An electron and a repulsive charge in a disc with a magnetic field and a flux line: Temple and Lehmann bounds

In effective atomic units, H = ½(−i∇ + A)² + 1/r acts in the 2D continuum region r < 0.5, with ψ = 0 at r = 0.5. The vector potential A_φ = 4r + 0.25/r describes a uniform field B = 8 and a line of 0.25 flux quanta at the centre. States go as e^(imφ). The wave function is regular at r = 0. Enclose E, the lowest level with m = 0. Levels are counted within that sector.

Bounds, including intermediate ones, are rounded outwards (lower ones down, upper ones up). Gaps and percentages come from the printed numbers.

If E < ρ ≤ E₂, the second level, then (H − E)(H − ρ) ≥ 0. That gives Temple's E ≥ ⟨H⟩ − variance/(ρ − ⟨H⟩) whenever ⟨H⟩ < ρ. Here ½(m/r + A_φ)² = 0.03125/r² + 1 + 8r², so the kinetic energy has angular momentum 1/4. Since 1/r + 1 + 8r² ≥ 4.77, and the second level without it is at least 69.76, E₂ ≥ 74.53. Rounding down, take ρ = 74.

Put r = ½x and write the radial function as r^(1/4) f(x). On 0 < x < 1,
  Hf = [−2x f″ − 3f′ + (2 + x + 2x³)f]/x.
The measure is x^(3/2) dx, and f needs f(1) = 0. The first three basis functions are
  f₁ = 1 − x,  Hf₁ = 5/x − 1 − x + 2x² − 2x³
  f₂ = x − x²,  Hf₂ = −3/x + 12 − x − x² + 2x³ − 2x⁴
  f₃ = x² − x³,  Hf₃ = −10 + 23x − x² − x³ + 2x⁴ − 2x⁵
i, j | ⟨fᵢ, fⱼ⟩ | ⟨fᵢ, Hfⱼ⟩ | ⟨Hfᵢ, Hfⱼ⟩
1, 1 | 16/315 | 844/715 | 578398/13923
1, 2 | 16/693 | 7244/15015 | 406254/124355
2, 2 | 16/1287 | 25084/69615 | 61067198/2909907
1, 3 | 16/1287 | 6004/23205 | 19392446/2909907
2, 3 | 16/2145 | 94196/373065 | 66711586/3936933
3, 3 | 16/3315 | 54980/264537 | 27737994/1397825

Alone, f₁ has ⟨H⟩ = 13293/572 ≈ 23.240 and variance 277.8. Subtracting 277.8/50.76 ≈ 5.473 gives E ≥ 17.76.
The 2×2 secular equation ε² − 108.7234ε + 1956.859 ≈ 0 has roots 22.766 and 85.959 (rounded up), so E ≤ 22.766. Lehmann's vector, which maximizes the Temple bound, is near
  f = f₁ + f₂ = 1 − x²,
  Hf = 2/x + 11 − 2x + x² − 2x⁴,
with ⟨H⟩ = 119921/5236 ≈ 22.90 and variance 106.7. Subtracting 106.7/51.1 ≈ 2.09 gives E ≥ 20.81.
The 3×3 secular equation ε³ − 313.557ε² + 23918.5ε − 389891 ≈ 0 has roots 22.419, 83.936 and 207.21 (rounded up), so E ≤ 22.419. Lehmann's vector is near
  f = 8f₁ + 14f₂ − 11f₃ = 8 + 6x − 25x² + 11x³,
  Hf = −2/x + 270 − 275x + 13x² + 23x³ − 50x⁴ + 22x⁵,
with ⟨H⟩ ≈ 22.4329 and variance 1.649. Subtracting 1.649/51.57 ≈ 0.0320 gives E ≥ 22.4009.

More polynomials close the gap, which is given relative to Δ = E₂ − E ≈ 56.0:
functions | Ritz upper | Temple with Ritz's vector | Lehmann lower | gap/Δ | seconds
1 | 23.3 | 17.7 | 17.7 | 0.10 | 0.001
2 | 22.8 | 20.3 | 20.8 | 0.036 | 0.002
3 | 22.419 | 22.332 | 22.402 | 3.0e-4 | 0.003
4 | 22.4158 | 22.3954 | 22.4092 | 1.2e-4 | 0.004
6 | 22.4150961 | 22.4150690 | 22.4150877 | 1.5e-7 | 0.008
8 | 22.4150957535 | 22.4150957422 | 22.4150957505 | 5.4e-11 | 0.01

The lower bound that each floor gives, with three functions (the last is min Hψ/ψ for a polynomial with one node):
floor | ρ | Lehmann
potential's minimum | 74.53 | 22.4032
local energy | 78.4 | 22.4059
At ρ = 74, raising the lower bound from 22.402 to 22.4150957505 closes 77% of the 3-function gap.

Local-energy bounds on the lowest level at five values of m:
m | lower | upper
1 | 44.273 | 44.274
0 | 22.415 | 22.416
−1 | 26.369 | 26.370
−2 | 43.737 | 43.738
−3 | 66.861 | 66.862
So E lies below every level of m = 1, −1, −2 and −3.